Handy–Bessis bounds for a symmetric top in the potential −2 cos θ + 25 cos⁴θ, with M = 1 and K = 1

A symmetric top, whose axis is at an angle θ to a field, has H = J² + V with V = −2 cos θ + 25 cos⁴θ. Energies are in units of the rotational constant B, and leave out the constant (A − B)K². The angular momentum is M = 1 about the field and K = 1 about the axis, and J is not truncated. Bound the lowest level of this sector, E₀.

Bounds, including derived ones, are rounded outwards (lower ones down, upper ones up). Widths and widening factors come from the printed numbers.

Let z = cos θ, with a prime for d/dz. The lowest state has no node, so μₜ = ∫zᵗ Gψ dz, with G = (1 + z), are the moments of a positive measure. For a test function Gh, (H − E)Gh = GR with
  R = (z² − 1)h″ + (4z − 2)h′ + (25z⁴ − 2z + 2 − E)h.
At E = E₀, ∫GRψ dz = 0. Taking h = zᵗ gives
  25μₜ₊₄ − 2μₜ₊₁ + [(t + 1)(t + 2) − E]μₜ − 2tμₜ₋₁ − t(t − 1)μₜ₋₂ = 0
With μ₀ = 1, in terms of E, μ₁, μ₂ and μ₃,
  μ₄ = −0.08 + 0.04E + 0.08μ₁
  μ₅ = 0.08 − 0.24μ₁ + 0.04Eμ₁ + 0.08μ₂
  μ₆ = 0.08 + 0.16μ₁ − 0.48μ₂ + 0.04Eμ₂ + 0.08μ₃
  μ₇ = (−4 + 2E + 154μ₁ + 150μ₂ − 500μ₃ + 25Eμ₃)/625

Their Hankel matrix must be positive, also when weighted by 1 − z². For instance,
  μ₂μ₄ − μ₃² = −0.08μ₂ + 0.04Eμ₂ + 0.08μ₁μ₂ − μ₃² ≥ 0
  μ₄μ₆ − μ₅² = (−8 + 2E + 20μ₁ + 16μ₂ − 14Eμ₂ + E²μ₂ − 4μ₃ + 2Eμ₃ − 28μ₁² + 12Eμ₁² − E²μ₁² − 2Eμ₁μ₂ + 4μ₁μ₃ − 4μ₂²)/625 ≥ 0
Where that fails, some h has R > 0, which the integral above forbids at E₀. At E = 3.2,
  h = −z² − 0.6z + 1.9
  h′ = −2z − 0.6
  h″ = −2
  R = −25z⁶ − 15z⁵ + 47.5z⁴ + 2z³ − 7.6z² − 1.48z + 0.92
R is positive for −1 < z < 1, with minimum 0.14 at z ≈ 0.345. As h > 0 too, the local energy E + R/h exceeds E, and E₀ > 3.2 (Barta).
At E = 4,
  h = z⁶ + z⁵ − 1.2z⁴ − 0.1z³ − 3.3z² − 1.75z + 4.84
  h′ = 6z⁵ + 5z⁴ − 4.8z³ − 0.3z² − 6.6z − 1.75
  h″ = 30z⁴ + 20z³ − 14.4z² − 0.6z − 6.6
  R = 25z¹⁰ + 25z⁹ − 30z⁸ − 4.5z⁷ − 32.5z⁶ − 15.35z⁵ + 50z⁴ − 5.4z³ − 7.9z² + 0.62z + 0.42
R is positive for −1 < z < 1, with minimum 0.029 at z ≈ 0.387. Also h > 0, so E₀ > 4.
At E = 6,
  h = z² + 0.3z − 1
  h′ = 2z + 0.3
  h″ = 2
  R = 25z⁶ + 7.5z⁵ − 25z⁴ − 2z³ + 5.4z² − 2z + 1.4
R is positive for −1 < z < 1, with minimum 0.12 at z ≈ 0.666. Here h changes sign at z ≈ 0.861. Kept only where h < 0, so that hR < 0, the test function is a trial state of energy below E, so E₀ < 6.
At E = 4.25,
  h = −z⁶ − 20z⁵ + 14z⁴ + 34z² + 13z − 42.9
  h′ = −6z⁵ − 100z⁴ + 56z³ + 68z + 13
  h″ = −30z⁴ − 400z³ + 168z² + 68
  R = −25z¹⁰ − 500z⁹ + 350z⁸ + 2z⁷ + 838.25z⁶ − 446z⁵ − 482z⁴ + 220z³ + 69.5z² − 27.45z + 2.525
R is positive for −1 < z < 1, with minimum 0.19 at z ≈ 0.689. Here h changes sign at z ≈ −0.941, so E₀ < 4.25.
The table has the best bounds found as more moments are used, each with an exactly checked h. Diagonalization guides the search for E. The interval's width is relative to the first excitation energy in this sector, E₁ − E₀ ≈ 7.28.

moments up to | matrix size | E₀ | width | seconds
z⁴ | 3 | [1.5, 29.1] | 3.8 | 0.02
z⁶ | 4 | [3.4, 5.7] | 0.32 | 0.02
z⁸ | 5 | [3.5, 4.7] | 0.16 | 0.02
z¹⁰ | 6 | [4.02, 4.21] | 0.026 | 0.03
z¹² | 7 | [4.102, 4.118] | 0.0022 | 0.03
z¹⁴ | 8 | [4.1084, 4.1124] | 5.5×10⁻⁴ | 0.04
z¹⁶ | 9 | [4.110285, 4.110337] | 7.1×10⁻⁶ | 0.05
z²⁰ | 11 | [4.11031006, 4.11031061] | 7.6×10⁻⁸ | 0.07

With moments up to z¹⁰: leaving out the matrix weighted by 1 − z² widens the interval to [4.02, 4.37], by a factor of 1.8.

E₀ is concave in the coefficient of z in V, with slope ⟨z⟩. The same method gives E₀ ≥ 4.0014098 at −2.6 and E₀ ≥ 4.2076609 at −1.4. The chords to E₀ ≤ 4.11031061 at −2 put ⟨z⟩ in [0.162, 0.182], and diagonalization gives 0.172.

Perturbation theory about the free top multiplies its lowest state by 1 + h₁ + h₂ + …, with
  h₁ = (−354z − 330z² − 100z³ − 225z⁴)/252
  h₂ = (337995144z + 230553324z² + 258072600z³ + 184338750z⁴ + 193540200z⁵ + 135117500z⁶ + 29295000z⁷ + 37209375z⁸)/146694240
Its partial sums, of the terms as rounded, compare with the best bounds on E₀ as follows.

order | energy term | sum | (sum − nearer bound)/(E₁ − E₀)
0 and 1 | 52/7 ≈ 7.43 | 7.43 | 0.46
2 | ≈ −7.75 | −0.32 | −0.61
3 | ≈ 6.03 | 5.71 | 0.22
4 | ≈ 5.75 | 11.46 | 1.0
5 | ≈ −19.68 | −8.22 | −1.7
6 | ≈ 1.13 | −7.09 | −1.5

Let E* be the lowest level for M = 2. With test functions (1 − z)^(1/2) (1 + z)^(3/2) h,
  R = (z² − 1)h″ + (6z − 2)h′ + (25z⁴ − 2z + 6 − E)h
  25μₜ₊₄ − 2μₜ₊₁ + [(t + 2)(t + 3) − E]μₜ − 2tμₜ₋₁ − t(t − 1)μₜ₋₂ = 0
  μ₄ = −0.24 + 0.04E + 0.08μ₁
  μ₅ = 0.08 − 0.48μ₁ + 0.04Eμ₁ + 0.08μ₂
  μ₆ = 0.08 + 0.16μ₁ − 0.8μ₂ + 0.04Eμ₂ + 0.08μ₃
At E = 7.24,
  h = z⁶ + 0.4z⁵ − 1.57z⁴ − 0.33z³ − 1.7z² − 0.423z + 3.41
  h′ = 6z⁵ + 2z⁴ − 6.28z³ − 0.99z² − 3.4z − 0.423
  h″ = 30z⁴ + 8z³ − 18.84z² − 1.98z − 3.4
  R = 25z¹⁰ + 10z⁹ − 39.25z⁸ − 10.25z⁷ + 21.46z⁶ + 0.069z⁵ − 2.6632z⁴ + 0.4492z³ − 0.026z² − 0.05348z + 0.0176
R is positive for −1 < z < 1, with minimum 6.2×10⁻⁴ at z ≈ 0.331. Also h > 0, so E* > 7.24.
At E = 7.7,
  h = z⁴ + 4z³ + 40z² − 50
  h′ = 4z³ + 12z² + 80z
  h″ = 12z² + 24z + 80
  R = 25z⁸ + 100z⁷ + 1000z⁶ − 2z⁵ − 1223.7z⁴ + 1.2z³ + 456z² − 84z + 5
R is positive for −1 < z < 1, with minimum 1.0 at z ≈ 0.0969. Here h < 0, so the local energy E + R/h is below E, and E* < 7.7.
Moments up to z²⁰ put E* in [7.25371519, 7.25371553], and E* − E₀ in [3.14340458, 3.14340547].